Positive kernels for the spin-1 chain with Heisenberg couplings 3/(4r² − 1) and short-range Heisenberg bonds

Each site n ∈ ℤ has a spin Sₙ of length 1 (ħ = 1), and

H = Σₙ Σᵣ J(r) Sₙ·Sₙ₊ᵣ + Σₙ [−0.25 Sₙ·Sₙ₊₁],

with J(r) = 3/(4r² − 1) for every r ≥ 1. Bound the ground-state energy per site, e, with no cut-off on the range.

Bounds are rounded outwards (lower ones down, upper ones up), and each term of a lower bound, such as the self-energy, is rounded down. Gaps and percentages come from the printed numbers.

For a block of ℓ adjacent spins with total spin T, let Q(ℓ) = T² ≥ 0. Summed over positions, it holds each pair at distance r < ℓ with weight 2(ℓ − r), and each Sₙ² with weight ℓ. Since J = 1, 1/5, 3/35, 1/21, 1/33, 3/143, … is convex, the numbers a(ℓ) = [J(ℓ − 1) − 2J(ℓ) + J(ℓ + 1)]/2 are positive: a(4) = 4/385, a(5) = 4/1001, a(6) = 4/2145, a(7) ≈ 0.000987, …. Per site, the sum of a(ℓ)Q(ℓ) over ℓ ≥ 4 is ½G(0) Sₙ² + Σᵣ G(r) Sₙ·Sₙ₊ᵣ, where G equals J for r ≥ 3 and continues inwards along a straight line, G(2) = 13/105, G(1) = 17/105 and G(0) = 1/5. G is called a positive kernel because this operator is nonnegative.

Taking that operator out of H leaves J − G = 88/105 at r = 1 and 8/105 at r = 2, the short-range terms, and the self-energy −(1/10) Sₙ² = −1/5. Apart from that constant, this is the sum of the translates of

K = (247/840) (S₁·S₂ + S₂·S₃) + (8/105) S₁·S₃,

and so at least K's lowest level per site. The sectors of K begin at −93/140 ≈ −0.664 for total spin 0 (1 multiplet), −677/840 ≈ −0.8060 for 1 (3), −61/280 ≈ −0.218 for 2 (2) and 93/140 ≈ 0.664 for 3 (1). So e ≥ −0.806 − 0.2 = −1.006.

A matrix-product state of bond dimension 24, with blocks of over 49 spins bounded piecewise by Cauchy–Schwarz, gives e ≤ −0.9406. It has ⟨Q(4)⟩ = 1.43, ⟨Q(5)⟩ = 1.66, ⟨Q(6)⟩ = 1.51, ⟨Q(7)⟩ = 1.62 and ⟨Q(12)⟩ = 1.57. Its Σ a(ℓ)⟨Q(ℓ)⟩ over 4 ≤ ℓ ≤ 49 is 0.029, which is 44% of the gap from −0.9406 down to −1.006.

Using only blocks with ℓ ≥ 6 gives G(0), …, G(4) ≈ 0.07692, 0.0676, 0.0583, 0.04895, 0.0396, so J − G ≈ 0.9324, 0.1417, 0.0368, 0.0080. Sharing each remaining term unevenly among its copies on five spins gives

K = 0.12 S₁·S₂ + 0.2212 S₂·S₃ + 0.2212 S₃·S₄ + 0.12 S₄·S₅ + 0.04 S₁·S₃ + 0.0617 S₂·S₄ + 0.04 S₃·S₅ + 0.0184 S₁·S₄ + 0.0184 S₂·S₅ + 0.008 S₁·S₅.

The lowest sectors of K begin at −0.854 for total spin 0, −0.8845 for 1, −0.697 for 2 and −0.438 for 3. So e ≥ −0.8845 − 0.0770 (self-energy) − 0.0002 (rounding of the couplings) = −0.9617.

Below, couplings that fit in a cluster are bounded by minimizing over density matrices with equal left and right marginals. The longer ones are each set to their least value, −2 J(r), or absorbed in a kernel that equals J at those distances. It is the straight line, or an optimized one that may hold any squares of weighted sums of 25 adjacent spins. A gap is the distance to −0.9406 as a fraction of |e| ≈ 0.9406.

spins | ΣJ beyond the cluster | bond by bond | gap | straight line | gap | optimized | gap | its time
3 | 0.30 | −1.55001 | 65% | −1.006 | 7.0% | −0.993 | 5.6% | 0.1 s
4 | 0.21 | −1.483 | 58% | −1.006 | 7.0% | −0.993 | 5.6% | 0.1 s
5 | 0.17 | −1.288 | 37% | −0.9611 | 2.2% | −0.957 | 1.7% | 0.2 s
6 | 0.14 | −1.255 | 33% | −0.9611 | 2.2% | −0.957 | 1.7% | 0.3 s
7 | 0.12 | −1.183 | 26% | −0.9487 | 0.86% | −0.9468 | 0.66% | 5 s

Altogether −0.9468 ≤ e ≤ −0.9406. The lower bound comes from the table's optimized entry for seven spins, by a separate certificate that is not printed. On seven spins the optimized kernel leaves a gap of 0.0062, 39 times smaller than the 0.2424 from bounding far bonds one by one. The kernels there, and the uncertified means of Sₙ·Sₙ₊ᵣ, are:

r | J | straight-line G | optimized G | mean with the optimized G | in the trial state
0 | – | 0.041 | 0.041 | – | –
1 | 1.0 | 0.037 | 0.039 | −1.411 | −1.395
2 | 0.20 | 0.033 | 0.037 | 0.736 | 0.668
3 | 0.086 | 0.030 | 0.033 | −0.577 | −0.434
4 | 0.048 | 0.026 | 0.029 | 0.505 | 0.277
5 | 0.030 | 0.023 | 0.024 | −0.577 | −0.192
6 | 0.021 | 0.019 | 0.020 | 0.736 | 0.131